Borromean windows of AAABB and its parts, in soft-core wells

Particles move in the three-dimensional continuum at zero total momentum, with H = Σkᵢpᵢ² + gΣxᵢⱼ v(rᵢⱼ), p = −i∇ and v(r) = 1.5 exp(−(r/0.7)²) − exp(−r²). Here k = ħ²/2m is 1 for A and 1/10 for B, and x is 0 for AA, 1 for AB and 0.18 for BB. Like particles are bosons. For AAB, ABB, AAAB, AABB and AAABB, numbered as written, bound the critical g above which H has negative spectrum. Which can be bound while none of their parts is?

Bounds are rounded outwards (lower ones down, upper ones up), which can only narrow a proved window. The table's ratios come from the printed bounds, and are also rounded outwards.

Counting nodes at zero energy shows that p² + gv first binds at g₀ ∈ [7.2314, 7.2315]. So a pair binds at g₀(kᵢ + kⱼ)/x, which is in [7.954, 7.955] for AB and [8.034, 8.035] for BB.
If the kinetic energy T is at least Σaᵢⱼpᵢⱼ², with each pᵢⱼ conjugate to rᵢⱼ, then H ≥ 0 for g ≤ g₀ min(a/x). The naive shares (kᵢ + kⱼ)/(number of bodies − 1) drop each pair's overall motion, and Hall and Post's (kᵢ + kⱼ)(mᵢ + mⱼ)/Σm do not. Better still, take a simplex with squared edges Dᵢⱼ, put (Dⱼₗ − Dᵢₗ)/2Dᵢⱼ of each spectator's pₗ into pᵢⱼ, match T whenever pᵢ = −pⱼ and the rest vanish, and tune D until a is nearly proportional to x. Shares and their equations are exact rationals, used unrounded, and decimals of a/x are rounded down. In the other direction, a trial state has negative energy above g = ⟨T⟩/⟨−Σxv⟩.

AAB. For AB, the naive a/x = 11/20 gives 3.977, and Hall and Post's 1.008 gives 7.289. Edges D₁₂ = 61 and D₁₃ = 32 give p₁₂ = (p₁ − p₂)/2 and p₁₃ = (p₁ − p₃)/2 − (29/64)p₂. Matching needs
a₁₂ + 1.8169 a₁₃ ≈ 2
(1/4) a₁₂ + 1.0022 a₁₃ ≈ 1.1
so T ≈ 0.01060 p₁₂² + 1.095 (p₁₃² + p₂₃²). Now a/x ≥ 1.094, and nothing binds up to 7.911.

ABB. For AB and BB, the naive a/x = (11/20, 5/9) gives 3.977, and Hall and Post's (0.5761, 1.058) gives 4.166. Edges D₁₂ = 23 and D₂₃ = 11 give p₁₂ = (p₁ − p₂)/2 − (6/23)p₃ and p₂₃ = (p₂ − p₃)/2. Matching needs
1.5789 a₁₂ + (1/4) a₂₃ ≈ 1.1
0.1144 a₁₂ + a₂₃ ≈ 0.2
so T ≈ 0.6773 (p₁₂² + p₁₃²) + 0.1225 p₂₃². Now a/x ≥ (0.6772, 0.6807), and nothing binds up to 4.897.

AAAB. For AB, the naive a/x = 11/30 gives 2.651, and Hall and Post's 0.9307 gives 6.730. Edges D₁₂ = 63 and D₁₄ = 33 give p₁₂ = (p₁ − p₂)/2 and p₁₄ = (p₁ − p₄)/2 − (5/11)(p₂ + p₃). Matching needs
(3/2) a₁₂ + (441/242) a₁₄ = 2
(1/2) a₁₂ + (243/242) a₁₄ = 11/10
so T = (1/160) (p₁₂² + p₁₃² + p₂₃²) + (1573/1440) (p₁₄² + p₂₄² + p₃₄²). Now a/x ≥ 1.092, and nothing binds up to 7.896.

AABB. For AB and BB, the naive a/x = (11/30, 10/27) gives 2.651, and Hall and Post's (11/20, 1.010) gives 3.977. Edges D₁₂ = 140, D₁₃ = 79 and D₃₄ = 29 give p₁₂ = (p₁ − p₂)/2, p₁₃ = (p₁ − p₃)/2 − (61/158)p₂ − (25/79)p₄ and p₃₄ = (p₃ − p₄)/2. Matching needs
a₁₂ + 3.1405 a₁₃ ≈ 2
(1/4) a₁₂ + 1.6844 a₁₃ + (1/4) a₃₄ ≈ 1.1
0.1348 a₁₃ + a₃₄ ≈ 0.2
so T ≈ 0.004535 p₁₂² + 0.6354 (p₁₃² + p₁₄² + p₂₃² + p₂₄²) + 0.1144 p₃₄². Now a/x ≥ (0.6353, 0.6354), and nothing binds up to 4.594.

AAABB. For AB and BB, the naive a/x = (11/40, 5/18) gives 1.988, and Hall and Post's (0.5260, 0.9661) gives 3.803. Edges D₁₂ = 162, D₁₄ = 90 and D₄₅ = 28 give p₁₂ = (p₁ − p₂)/2, p₁₄ = (p₁ − p₄)/2 − (2/5)(p₂ + p₃) − (31/90)p₅ and p₄₅ = (p₄ − p₅)/2. Matching needs
(3/2) a₁₂ + (81/25) a₁₄ = 2
(1/2) a₁₂ + 1.7393 a₁₄ + (1/4) a₄₅ ≈ 1.1
0.1452 a₁₄ + a₄₅ ≈ 0.2
so T ≈ 0.004201 (p₁₂² + p₁₃² + p₂₃²) + 0.6153 (p₁₄² + p₁₅² + p₂₄² + p₂₅² + p₃₄² + p₃₅²) + 0.1107 p₄₅². Now a/x ≥ (0.6153, 0.6147), and nothing binds up to 4.445.

Sums of correlated Gaussians (their number and time in brackets) give upper bounds. A cluster also has negative spectrum once any part of it does, which gives the better upper bound 7.955 for AAB (from AB) and 7.955 for AAAB (from AB). The last column is the critical g relative to the g at which one of the cluster's pairs first binds, so it is at most 1.
cluster | critical g ≥ | ≤, small basis | ≤, large basis | ratio
AAB | 7.911 | 7.995 (8, 0.1 s) | 7.962 (32, 1.3 s) | [0.994, 1.000]
ABB | 4.897 | 5.915 (8, 0.1 s) | 5.869 (32, 1.3 s) | [0.615, 0.738]
AAAB | 7.896 | 8.035 (6, 0.3 s) | 7.969 (28, 2.2 s) | [0.992, 1.000]
AABB | 4.594 | 5.599 (10, 0.3 s) | 5.544 (48, 6.1 s) | [0.577, 0.698]
AAABB | 4.445 | 5.551 (6, 0.9 s) | 5.371 (28, 15 s) | [0.558, 0.676]
For AAB no window below the pair's 7.954 is proved. ABB is bound with no bound part for 5.869 < g ≤ 7.954. For AAAB no window below the pair's 7.954 is proved. AABB has negative spectrum before any pair does, but ABB is only excluded up to 4.897, so which of them binds first is undecided. AAABB has negative spectrum before any pair does, but AABB is only excluded up to 4.594, so which of them binds first is undecided.